Bottom of the lowest band, from local energies, in a simple cubic lattice with space group Pa3̄

A particle in the infinite continuum has H = −∇² + V, where

V = 0.4 C₁ + 0.3 C₂
C₁ = cos 2x + cos 2y + cos 2z
C₂ = cos 2x sin 2y sin z + cyclic

Lengths are in units of a/2π and energies of (2πħ/a)²/2m, for a cube of side a. Reciprocal vectors G = (h, j, l) have integer entries, and |G|² = h² + j² + l². Bound the least energy E₀, which is measured from V's mean. “+ cyclic” adds the two images, under x → y → z → x, of all the terms before it in its sum.

Bounds and percentage ranges are rounded outwards (lower limits down, upper ones up). Percentages come from the printed numbers.

Term by term V ≥ −(0.4×3 + 0.3×3) = −2.1, and subdividing the cell proves V ≥ v = −1.43. To improve on E₀ ≥ −1.43, write H = (∇ + ∇S)†·(∇ + ∇S) + ε, with S real and periodic. Here ε = V + ∇²S − |∇S|² is the local energy of exp(−S). The first term is nonnegative and annihilates exp(−S), so min ε ≤ E₀ ≤ max ε (Barta).

Build S from C₁ and C₂. Each symmetrized wave C below has −∇²C = tC, so its coefficient in ∇Cᵢ·∇Cⱼ is that in CᵢCⱼ times (tᵢ + tⱼ − t)/2.

wave | t | size at most
C₁ | 4 | 3
C₂ | 9 | 3
C₃ = cos(2x + y) − cos(2x − y) + cyclic | 5 | 6
C₄ = cos(2x + 2y) + cos(2x − 2y) + cyclic | 8 | 6
C₅ = cos 4x + cos 4y + cos 4z | 16 | 3
C₆ = sin 3x cos 2y sin 2z + cyclic | 17 | 3
C₇ = sin 4x cos y sin z + cyclic | 18 | 3
C₈ = cos(4x + 2y) + cos(4x − 2y) + cyclic | 20 | 6
C₉ = cos(4x + 2z) + cos(4x − 2z) + cyclic | 20 | 6
C₁₀ = cos 4x sin 2y sin z + cyclic | 21 | 3
C₁₁ = sin 4x sin y cos 2z + cyclic | 21 | 3
C₁₂ = sin 4x cos 3y sin z + cyclic | 26 | 3
C₁₃ = sin 4x cos y sin 3z + cyclic | 26 | 3
C₁₄ = cos(4x + 4y) + cos(4x − 4y) + cyclic | 32 | 6
C₁₅ = sin 4x cos 3y sin 3z + cyclic | 34 | 3
C₁₆ = cos 4x cos 4y cos 2z + cyclic | 36 | 3

C₁² = 3/2 + C₄ + (1/2) C₅, so |∇C₁|² = 6 − 2 C₅
C₁C₂ = −(1/4) C₃ − (1/2) C₂ + (1/2) C₆ + (1/2) C₁₀ + (1/2) C₁₁, so ∇C₁·∇C₂ = −C₃ − C₂ − C₆ − 2 C₁₀ − 2 C₁₁
C₂² = 3/8 − (1/8) C₁ − (1/4) C₇ + (1/16) C₈ − (1/16) C₉ + (1/4) C₁₂ + (1/4) C₁₃ − (1/16) C₁₄ − (1/4) C₁₅ + (1/8) C₁₆, so |∇C₂|² = 27/8 − (7/8) C₁ − (1/16) C₈ + (1/16) C₉ − C₁₂ − C₁₃ + (7/16) C₁₄ + 2 C₁₅ − (9/8) C₁₆

For S = s₁C₁ + s₂C₂, ε has mean −6 s₁² − 3.375 s₂², and its terms include C₁ times 0.4 − 4 s₁ + 0.875 s₂² and C₂ times 0.3 − 9 s₂ + 2 s₁s₂.

The coefficients 0.1 and 1/30 would make ∇²S cancel V. Tuned for a term-by-term estimate, S = 0.1 C₁ + 0.034 C₂ gives
ε = −0.0639015 + 0.0010115 C₁ + 0.0008 C₂ + 0.0068 C₃ + 0.02 C₅ + 0.0068 C₆ + 0.00007225 C₈ − 0.00007225 C₉ + 0.0136 C₁₀ + 0.0136 C₁₁ + 0.001156 C₁₂ + 0.001156 C₁₃ − 0.00050575 C₁₄ − 0.002312 C₁₅ + 0.0013005 C₁₆.
The waves add up to at most 0.22991 in size, so E₀ ≥ −0.2939.

Tuned for the true minimum, S = 0.092 C₁ + 0.037 C₂ gives
ε = −0.055404375 + 0.033197875 C₁ − 0.026192 C₂ + 0.006808 C₃ + 0.016928 C₅ + 0.006808 C₆ + 0.0000855625 C₈ − 0.0000855625 C₉ + 0.013616 C₁₀ + 0.013616 C₁₁ + 0.001369 C₁₂ + 0.001369 C₁₃ − 0.0005989375 C₁₄ − 0.002738 C₁₅ + 0.001540125 C₁₆.
Subdivision proves −0.1748 ≤ ε ≤ 0.097 everywhere.

Since min ε is concave in S, it can be maximized numerically, and then proved by subdivision. The listed waves join S in order of their terms' sizes in the last ε above. The shortfall is measured from the upper end of −0.06399 ≤ E₀ ≤ −0.06398, which Ritz's method and a Schur complement give in 514 fully symmetric functions (the ground state is positive, so it has that symmetry).

waves in S | rounded coefficients of C₁, C₂ | E₀ ≥ | relative shortfall | time
C₁ and C₂ | 0.092, 0.037 | −0.1747 | 173% | 0.4 s
+ C₃, C₅ | 0.10, 0.033 | −0.0955 | 49% | 2.5 s
+ C₆, C₁₀, C₁₁ | 0.10, 0.034 | −0.0715 | 12% | 0.7 s
+ C₁₂, C₁₃, C₁₄, C₁₅, C₁₆ | 0.10, 0.034 | −0.0691 | 8.0% | 0.8 s
+ C₄, C₇, C₈, C₉ | 0.100, 0.034 | −0.0688 | 7.5% | 0.8 s

Add one wave to C₁ and C₂ and optimize again, for six of the 14 others. C₃ with a rounded coefficient of 0.0028 gives E₀ ≥ −0.1250 (removing 45% of the shortfall), C₅ with 0.0017 gives −0.1071 (61%), C₆ with 0.0010 gives −0.1715 (2.9%), C₁₀ with 0.0013 gives −0.1245 (45%) and C₁₅ with −0.00085 gives −0.1679 (6.1%). C₁₁ removes little or nothing.

Second-order perturbation theory gives −0.4²×(3/2)/4 − 0.3²×(3/8)/9 ≈ −0.06375, which is provably too high, by 0.35% to 0.38% of |E₀|.